Combining N-representability conditions on a budget: 8 electrons in 6 orbitals of the molecule O=[SiH]O with its O1–Si bond stretched to 2.45 Å

The molecule H₂O₂Si (SMILES O=[SiH]O, with its heavy atoms numbered from the left), with its O1–Si bond stretched from 1.51 to 2.45 Å. It lies in the xy plane. We keep 8 electrons in 6 atom-centred combinations of RHF/cc-pVDZ orbitals, and freeze the other 24. They are 1 = sp(O3), 2 = p(O1→Si), 3 = sp(Si→O1), 4 = p(O1), 5 = pz(O1), 6 = pz(Si).

H = Σ h_pq E_pq + ½ Σ (pq|rs)(E_pq E_rs − δ_qr E_ps), where E_pq = a_p†a_q + b_p†b_q, and a and b annihilate up and down electrons. Our bounds are for this finite model, defined by these rounded integrals, with h_pq = h_qp, (pq|rs) = (qp|rs) = (rs|pq) and all others zero. All energies are in millihartree.
h11 = −2514, h22 = −3579, h33 = −2394, h44 = −3502, h55 = −3515, h66 = −1937, h12 = −6, h13 = 29, h14 = 2, h23 = −44, h24 = 2, h34 = 8, h56 = −1
(11|11) = 846, (11|22) = 146, (11|33) = 229, (11|44) = 138, (11|55) = 137, (11|66) = 297, (22|22) = 790, (22|33) = 287, (22|44) = 700, (22|55) = 706, (22|66) = 206, (33|33) = 481, (33|44) = 269, (33|55) = 269, (33|66) = 365, (44|44) = 768, (44|55) = 697, (44|66) = 196, (55|55) = 780, (55|66) = 197, (66|66) = 370
(13|13) = 2, (16|16) = 9, (23|23) = 6, (24|24) = 39, (25|25) = 40, (26|26) = 1, (34|34) = 2, (35|35) = 1, (36|36) = 65, (45|45) = 38, (56|56) = 1
(11|12) = −1, (11|13) = 2, (11|14) = −4, (11|23) = −1, (11|24) = −1, (11|34) = −4, (11|56) = −6, (22|12) = −8, (22|13) = 4, (22|14) = −1, (22|23) = −26, (22|56) = −5, (33|12) = 1, (33|13) = 1, (33|14) = 2, (33|23) = 10, (33|56) = 2, (44|12) = −7, (44|13) = 4, (44|14) = −1, (44|23) = −23, (44|56) = −5, (55|12) = −7, (55|13) = 4, (55|14) = −1, (55|23) = −23, (55|56) = −6, (66|12) = 1, (66|13) = −2, (66|14) = 1, (66|23) = 5, (66|56) = −2
(12|23) = 1, (13|23) = 1, (13|34) = 1, (14|24) = −1, (15|25) = −1, (16|36) = −2, (23|56) = 1, (24|34) = −1, (25|35) = −1, (25|36) = 4, (26|36) = 3, (35|36) = 4

What is the best lower bound on the energy E of the lowest singlet that we can find, if the conditions that we add to P, Q and G may cost 1500 in all? The variational 2-RDM (two-electron reduced density matrix) lower bound, or bootstrap, is a semidefinite program. Its unknowns are the one- and two-body moments (expectation values), and it minimizes ⟨H⟩ under conditions that the true state meets. The moments that it finds, the minimizer, need not be those of any state. They can be taken real, and averaged over spin rotations and the changes of orbitals' signs that leave H unchanged. We start with the sum rules ⟨N⟩ = 8, ⟨E_pq N⟩ = 8⟨E_pq⟩ and ⟨S²⟩ = 0, and with ⟨O†O⟩ ≥ 0 for every O that removes two electrons (the P condition), adds two (Q) or moves one (G).

For orbital 1, say, α1 = a1†a1, β1 = b1†b1, α1′ = 1 − α1, n1 = E11, m1 = 2 − n1, q1 = n1 − 1, S1 is its spin, and s1 and d1 project on single and double occupation. A configuration lists the number of electrons in each orbital. The upper bound comes from a trial state, here the lowest singlet eigenvector, at −14291.699. Its main configurations, with their weights rounded down, are 202220 41.4%, 211220 29.5%, 211211 16.9%, 220211 3.2%, 222200 1.9%, 202211 1.5%. Numbers are computed in floating point unless they are called proved. Proved bounds are rounded outwards. Unproved energies and gains can be off by 1 in their last digit, as we round them so that they add up. Working uses the printed numbers, an expectation value given without working uses the unrounded moments, and a 0 may be a small number rounded.

P, Q and G give −14302.265, which leaves a gap of 10.566. We show a few of the moments, rounded, in units of 10⁻⁴. We mostly pick ones that differ a lot from the trial state's, or that a test below depends on.
moment | meaning | trial state | minimizer
n6 | electrons in pz(Si) | 2386 | 2821
q2 | excess electrons in p(O1→Si) | −3477 | −3119
S2·S3 | spin correlation of p(O1→Si) and sp(Si→O1) | −3378 | −3960
S3·S6 | spin correlation of sp(Si→O1) and pz(Si) | 317 | 440
S5·S6 | spin correlation of pz(O1) and pz(Si) | −1566 | −1923
E63² | a pair from sp(Si→O1) to pz(Si) | −1030 | −1245
E32n6 | an electron from p(O1→Si) to sp(Si→O1), times electrons in pz(Si) | 1776 | 1529
Against the trial state, the minimizer changes the terms of H that move no electrons by −14.44. Among the others, it saves most on moving a pair from sp(Si→O1) to pz(Si) (−1.40), then an electron from sp(O3) to sp(Si→O1) (−0.51).

Erdahl's T1 condition is ⟨O†O + OO†⟩ ≥ 0 for any sum O of products of three annihilators. The three-body terms cancel. T2 is like T1, but for products of a creator followed by two annihilators. The negative eigenvalues of the whole T1 matrix, over spin orbitals, add up to −2129 in those units, with most weight on products of the orbitals 236 (13%), 356 (11%), 366 (10%) and 256 (8%). Those of T2 add up to −14191, led by 5†36 (6%), 2†56 (5%), 2†36 (5%) and 5†23 (4%).

To find the numbered tests, we scan thousands of simple inequalities at the minimizer, and pick a few that it breaks, favouring short ones with a large estimated gain.

(1) This tests the amplitude for moving an electron from p(O1→Si) to sp(Si→O1) with the T1 operators u = a2a3b6, v = a2b3a6 and w = a2b2a6, writing (u,v) for ⟨u†v + vu†⟩.
(u,u) = ⟨α2α3β6 + α2′α3′β6′⟩ = ⟨¼ − ¼ q2 − ¼ q3 + ¼ q2q3 + ¼ q2n6 + ¼ q3n6 + ⅓ S2·S3 − ⅓ S2·S6 − ⅓ S3·S6⟩ = 24
(v,v) = ⟨α2β3α6 + α2′β3′α6′⟩ = ⟨¼ − ¼ q2 − ¼ q3 + ¼ q2q3 + ¼ q2n6 + ¼ q3n6 − ⅓ S2·S3 + ⅓ S2·S6 − ⅓ S3·S6⟩ = 2367
(w,w) = ⟨α2β2α6 + α2′β2′α6′⟩ = ⟨½ − ½ q2 − ½ s2 + ½ q2n6⟩ = 4110
(u,v) = ⟨−a3†b6†b3a6⟩ = ⟨⅔ S3·S6⟩ = 293
(u,w) = ⟨−a3†b6†b2a6⟩ = ⟨−⅙ E32n6 − ⅓ E62E36⟩ = 32
(v,w) = ⟨−b3†b2 + b3†b2α2 + b3†b2α6⟩ = ⟨−½ E32m2 + ⅓ E32n6 + ⅙ E62E36⟩ = −2532
For O = 9u − 3v − 2w, (O,O) = 81(24) + 9(2367) + 4(4110) − 54(293) − 36(32) + 12(−2532) = −7671, which is impossible. The trial state gives 2972.

(2) W = 5 S5·S6 − 3 S3·S6 vanishes unless pz(Si) has an unpaired electron. If only orbital 5 has one too, W ≥ −15/4, and if only 3 has, W ≥ −¾. If both have, W is ½ in the quartet and −4 or 3 in the doublets. So W ≥ −4 s6.
⟨4 s6 + 5 S5·S6 − 3 S3·S6⟩ = 4(2595) + 5(−1923) − 3(440) = −555, which is impossible. The trial state gives 205.

(3) This tests the amplitude for moving an electron from p(O1→Si) to sp(Si→O1) with the T1 operators u = a3a6b6, v = b2a5a6 and w = a2a6b6.
(u,u) = ⟨α3α6β6 + α3′α6′β6′⟩ = ⟨½ − ½ q3 − ½ n6 + d6 + ½ q3n6⟩ = 1594
(v,v) = ⟨β2α5α6 + β2′α5′α6′⟩ = ⟨¼ m5 + ¼ n6 − ¼ q2m5 + ¼ q2n6 − ¼ m5n6 − ⅓ S2·S5 − ⅓ S2·S6 + ⅓ S5·S6⟩ = 39
(w,w) = ⟨α2α6β6 + α2′α6′β6′⟩ = ⟨½ − ½ q2 − ½ n6 + d6 + ½ q2n6⟩ = 5531
(u,v) = ⟨a3†b6†b2a5⟩ = ⟨⅙ E32E65 + ⅓ E62E35⟩ = −50
(u,w) = ⟨−a3†a2 + a3†a2α6 + a3†a2β6⟩ = ⟨−½ E32 + ½ E32n6⟩ = −3017
(v,w) = ⟨a2†b6†b2a5⟩ = ⟨⅙ E65 + ⅙ E65q2 + ⅓ E25E62⟩ = 295
For O = 7u − 6v + 4w, (O,O) = 49(1594) + 36(39) + 16(5531) − 84(−50) + 56(−3017) − 48(295) = −10906, which is impossible. The trial state gives 4321.

Braces limit O to some orbitals. Three sets in braces give the orbitals for each of O's three factors. Doublet or quartet limits O to that spin. We can ask that a few orbitals have a positive reduced density matrix, with only the electron numbers and spins that the other orbitals can complete. Its higher moments are new unknowns, shared with any other condition on those orbitals.
A condition's cost is its number of Lagrange multipliers: one for an equation or inequality, and r(r + 1)/2 for each spin block with r rows, which makes 2034 for P, Q and G. Its least eigenvalue is that of its matrix at the current minimizer, in the moments' units, with a row for each distinct product of operators. Its gain is the rise in the bound when we add it and solve again. A density matrix has a row for each allowed state. Higher moments are chosen to make the least eigenvalue as large as possible, even where kept conditions share them.
These are the candidates, each tried on its own. Some come from the tests. The others are of types drawn at random, with any orbitals picked from many choices for a large estimated gain, at this minimizer or at the one with another candidate added.
condition | cost | least eigenvalue | gain
(a) (3) with any coefficients | 6 | −109 | 0.537
(b) density matrix of {3,5,6} | 91 | −19 | 1.642
(c) T1 on {1,2,3,6} | 220 | −125 | 1.801
(d) quartet T2 on {2,3,5,6} | 300 | −313 | 4.563
(e) T2 on {2,5}†{5,6}{1,2,3} | 378 | −130 | 2.429
(f) density matrix of {2,3,5,6} | 507 | −23 | 8.331
(g) T2 on {2,5,6}†{1,2}{3,5,6} | 837 | −112 | 0.860
(h) T1 on {1,2,3,5,6} | 875 | −290 | 5.482

Do the gains add? We try some pairs.
conditions | cost | sum of their gains | gain together
(a) and (b) | 97 | 2.179 | 2.037
(a) and (c) | 226 | 2.338 | 1.865
(a) and (f) | 513 | 8.868 | 8.331
(a) and (g) | 843 | 1.397 | 0.977
(a) and (h) | 881 | 6.019 | 5.482
(b) and (d) | 391 | 6.205 | 5.286
(b) and (g) | 928 | 2.502 | 1.832
(c) and (e) | 598 | 4.230 | 3.276
(c) and (g) | 1057 | 2.661 | 2.043
(d) and (f) | 807 | 12.894 | 8.331
(e) and (h) | 1253 | 7.911 | 5.516
(f) and (h) | 1382 | 13.813 | 9.030
Of these pairs, (f) and (h) overlap most, by 4.783. No pair gains much more than its parts.

These are all the combinations that fit the budget and leave no room for another candidate.
conditions | cost | sum of their gains | gain together
(a), (b), (c), (d) and (e) | 995 | 10.972 | 5.514
(a), (b), (c), (d) and (f) | 1124 | 16.874 | 8.429
(a), (b), (c), (d) and (g) | 1454 | 9.403 | 5.543
(a), (b), (c), (d) and (h) | 1492 | 14.025 | 6.463
(a), (b), (c), (e) and (f) | 1202 | 14.740 | 8.429
(a), (b), (d), (e) and (f) | 1282 | 17.502 | 8.331
(a), (b), (e) and (g) | 1312 | 5.468 | 3.270
(a), (b), (e) and (h) | 1350 | 10.090 | 5.686
(a), (b), (f) and (g) | 1441 | 11.370 | 8.504
(a), (b), (f) and (h) | 1479 | 15.992 | 9.030
(a), (c), (d), (e) and (f) | 1411 | 17.661 | 8.429
(a), (c), (e) and (g) | 1441 | 5.627 | 3.658
(a), (c), (e) and (h) | 1479 | 10.249 | 5.516
(b), (c), (d), (e) and (f) | 1496 | 18.766 | 8.429
We keep (a), (b), (f) and (h). Adding up the separate gains would have chosen (b), (c), (d), (e) and (f), and lost 0.601.

The gap is now 1.536. What is still wrong with the minimizer?
moment | meaning | trial state | minimizer
m4 | holes in p(O1) | 316 | 453
q2 | excess electrons in p(O1→Si) | −3477 | −3177
S3·S4 | spin correlation of sp(Si→O1) and p(O1) | 0 | −58
E31 | an electron from sp(O3) to sp(Si→O1) | −938 | −1042
E65 | an electron from pz(O1) to pz(Si) | 4872 | 4918
Against the trial state, the minimizer changes the terms of H that move no electrons by −2.35. Among the others, it saves most on moving an electron from sp(O3) to sp(Si→O1) (−0.91), then an electron from pz(O1) to pz(Si) (−0.33).

The negative eigenvalues of T1 add up to −98, led by 236 (20%), 336 (14%), 246 (12%) and 225 (7%). Those of T2 add up to −1290, led by 5†16 (5%), 2†36 (4%), 5†36 (3%) and 3†25 (3%).

T2′ extends T2 by letting each of its two squares add its own single annihilators, on any of the same orbitals, to O.
Leaving out each addition in turn would lose 0.000, 0.000, 3.364 and 0.699. So the density matrix of {3,5,6}, for one, could now be dropped. For comparison, P, Q and G would leave 4.168 with all of T1 at a cost of 2695, or 0.713 with all of T2′ at a cost of 30201.

For the conditions that we kept, the Lagrange multipliers write H as a constant plus terms with nonnegative expectation values (a sum-of-squares certificate, too long to print). Rounding them and the trial state, checking in exact arithmetic and rounding the result outwards proves −14293.235 ≤ E ≤ −14291.698.
Evaluating the certificate in the trial state shows where the remaining gap is, rounded so as to add up: 0.178 in Q, 0.887 in G, 0.001 in the density matrix of {3,5,6}, 0.307 in the density matrix of {2,3,5,6} and 0.163 in T1 on {1,2,3,5,6}. The other conditions have under 0.001 each.